The fourth S° level of three bosons on a centre of charge 6, by projecting the repulsion

Three identical spinless bosons of unit mass and charge −1 move around a fixed charge Z = 6. In the continuum and in atomic units, H = Σᵢ(pᵢ²/2 − 6/rᵢ) + Σᵢ<ⱼ 1/rᵢⱼ. The sector S° has L = 0 and odd parity, with multiplets at E₁ ≤ E₂ ≤ …. Enclose E₄.

Bounds and ranges are rounded outwards (lower ends down, upper ends up), with the blocks' levels rounded down. The shares kept and each step's gap come from the printed numbers.

Without repulsion the orbitals lie at −18/n², and S° begins with 2p3p4p and 2p3d4d at −7.625; 2p3p5p and 2p3d5d at −7.22; 2p3p6p and 2p3d6d at −7. So E₄ ≥ −7.22. As Z → ∞ the fourth level becomes 96.5% 2p3d5d and 3.5% 2p3p5p. The hydrogenic Slater integrals of 2p3d5d, in units of Z, are F⁰ = 207677/1953125, F² = 14502/390625, G¹ = 0.03737, G³ = 0.02180 for 2p3d; F⁰ = 0.03881, F² = 0.006179, G¹ = 0.005496, G³ = 0.003455 for 2p5d; F⁰ = 0.03545, F² = 0.008320, F⁴ = 0.004077, G⁰ = 0.001784, G² = 0.002837, G⁴ = 0.002446 for 3d5d.

For a projector P on pair functions, Cauchy–Schwarz gives 1/r₁₂ ≥ P(P r₁₂ P)⁻¹P (Bazley). With a single function this replaces ⟨1/r₁₂⟩ by 1/⟨r₁₂⟩. At Z = 6 the three pairs of 2p3d5d S° are:
pair | number | ⟨1/r₁₂⟩ | ⟨r₁₂⟩ | share kept
2p3d D° | 1 | F⁰ − F²/5 − G¹/5 + 3G³/35 = 0.5598 | 2.025 | 88%
2p5d D° | 1 | F⁰ − F²/5 − G¹/5 + 3G³/35 = 0.2206 | 5.832 | 78%
3d5d Pᵉ | 1 | F⁰ + F²/7 − 4F⁴/21 − G⁰ − G²/7 + 4G⁴/21 = 0.2048 | 6.005 | 81%
Summed over pairs, that keeps 0.832 of a repulsion of 0.985. With 2p3p5p mixed in, the first-order repulsion is 0.16493Z = 0.990.

Let P cover all pairs from 2p–5p, 3d–5d, so that a boson outside this set feels no repulsion. Lower all omitted orbitals of each l to the first of them, written for instance ≥4f (Fox). This comparison Hamiltonian splits into blocks. The inner block, with all three in the set, has 16 states, starting at −6.69076, −6.56735, −6.41395 and −6.30415. The others have infinitely degenerate levels. Here are the lowest few, one for each symmetry of the core, which is named by its largest component:
2p + ≥4f, ≥4f: −4.50000 − 18/16 − 18/16 ≥ −6.75000
2p3p Pᵉ + ≥6p: −6.04989 − 18/36 ≥ −6.54989
2p3d D° + ≥6d: −5.98767 − 18/36 ≥ −6.48767
3d4d Fᵉ + ≥4f: −2.87097 − 18/16 ≥ −3.99597
The first undercuts −6.30415, so E₄ ≥ −6.75000.

Next we add hydrogenic shells or compact orbitals r^(l+j) exp(−3.6r), j = 0, 1, …, whose one-boson levels are also replaced by lower bounds. Compact (1,1) means one s and one p in all. At each step E₄ lies above the lesser of the two block columns, and below full CI in the same orbitals, all verified in interval arithmetic. Gaps are relative to 0.90454, the best CI energy's rise above −7.22, and times leave out the integrals and the other moves.
step | added | states | inner block's fourth level | lowest other block | CI | gap | seconds | other moves tried, and their gaps
1 | 2p–5p, 3d–5d | 16 | −6.30415 | 2p + ≥4f, ≥4f at −6.75000 | −6.16250 | 65% | 0.07 | –
2 | 6p–7p, 6d–7d, 4f | 90 | −6.34009 | Pᵉ + ≥8p at −6.32867 | −6.31065 | 3.3% | 0.05 | –
3 | compact (1,1) | 115 | −6.33875 | Pᵉ + ≥8p at −6.32302 | −6.31082 | 3.1% | 0.05 | 8p, 8d: 3.2%
4 | compact (2,2,1) | 191 | −6.33073 | Pᵉ + ≥8p at −6.31591 | −6.31233 | 2.0% | 0.09 | 8p, 8d: 3.0%
5 | compact (3,3,2,1) | 324 | −6.32138 | Pᵉ + ≥8p at −6.31486 | −6.31414 | 0.80% | 0.2 | 8p, 8d: 2.0%; 5f: 1.9%
6 | compact (5,4,3,2) | 515 | −6.31979 | Pᵉ + ≥8p at −6.31426 | −6.31487 | 0.54% | 0.2 | 8p, 8d: 0.78%; 5f: 0.67%
7 | compact (7,6,5,4,3) | 1316 | −6.31771 | Pᵉ + ≥8p at −6.31405 | −6.31527 | 0.27% | 0.2 | 8p, 8d: 0.53%; 5f: 0.37%
8 | 5f | 1464 | −6.31634 | Pᵉ + ≥8p at −6.31405 | −6.31546 | 0.097% | 0.3 | 8p, 8d: 0.27%
9 | 8p, 8d | 1801 | −6.31633 | Pᵉ + ≥9p at −6.25503 | −6.31546 | 0.096% | 0.3 | –
Step 2 moves the limiting block's ≥4f to ≥5f for two bosons, worth 18(1/16 − 1/25 + 1/16 − 1/25) = 0.810, and the bound, now set by the inner block, gains 0.40991. Thus −6.31633 ≤ E₄ ≤ −6.31546, from step 9.

These diagnostics are uncertified, and use unrounded values. The last CI state's repulsion of 0.811 comes mainly from the pair symmetries below. The fourth column is the share that the projection misses in each step's own CI state. The last is how far the fourth inner level, whichever state that then is, falls if this symmetry's repulsion is dropped.
symmetry | pairs | repulsion | missed at steps 1–9 | fall
D° | 1.83 | 0.617 | 11%, 3.5%, 3.3%, 1.7%, 0.39%, 0.29%, 0.087%, 0.054%, 0.054% | 0.449
Pᵉ | 1.16 | 0.194 | 15%, 2.9%, 2.6%, 2.2%, 1.5%, 1.2%, 0.91%, 0.20%, 0.20% | 0.551
In all 7.2×10⁻⁴ is missed, 54% of it in Pᵉ pairs, against a last gap of 0.00087. Traces aside, the CI state (in brackets, the inner block's) has 1.165 (1.160) p and 1.834 (1.839) d bosons, and in unscreened orbitals it includes 42% (42%) 2p3d5d, 38% (38%) 2p3d6d, 9.2% (9.1%) 2p3d4d and 6.5% (6.3%) 2p3p6p.

Only a core of unnatural parity couples with a free boson to S°. The S° continuum starts at the lowest Pᵉ level of two bosons, which a separate calculation puts in [−6.03271, −6.03270]. So E₄ is bound by 0.28275 to 0.28363. Step 9's other eigenvalues put E₁ in [−6.66405, −6.66385], E₂ in [−6.53018, −6.52899] and E₃ in [−6.41225, −6.41204]. With the inner block's next level in place of its fourth, the lower bound on E₅ first clears −6.31546 at step 5, with −6.31486, and reaches −6.28614 at step 9, which proves E₅ − E₄ ≥ 0.02932.

Beyond first order, Δ = E₄ + (361/1800)Z² − 0.16493Z lies in [−0.08591, −0.08504]. Projection and CI at other charges give:
Z = 4 (2p–10p, 3d–8d, 4f–5f + 25 compact): E₄ in [−2.654767, −2.654681], Δ in [−0.105599, −0.105512]
Z = 10 (2p–10p, 3d–10d, 4f–5f + 25 compact): E₄ in [−18.4911, −18.4895], Δ in [−0.0849, −0.0832]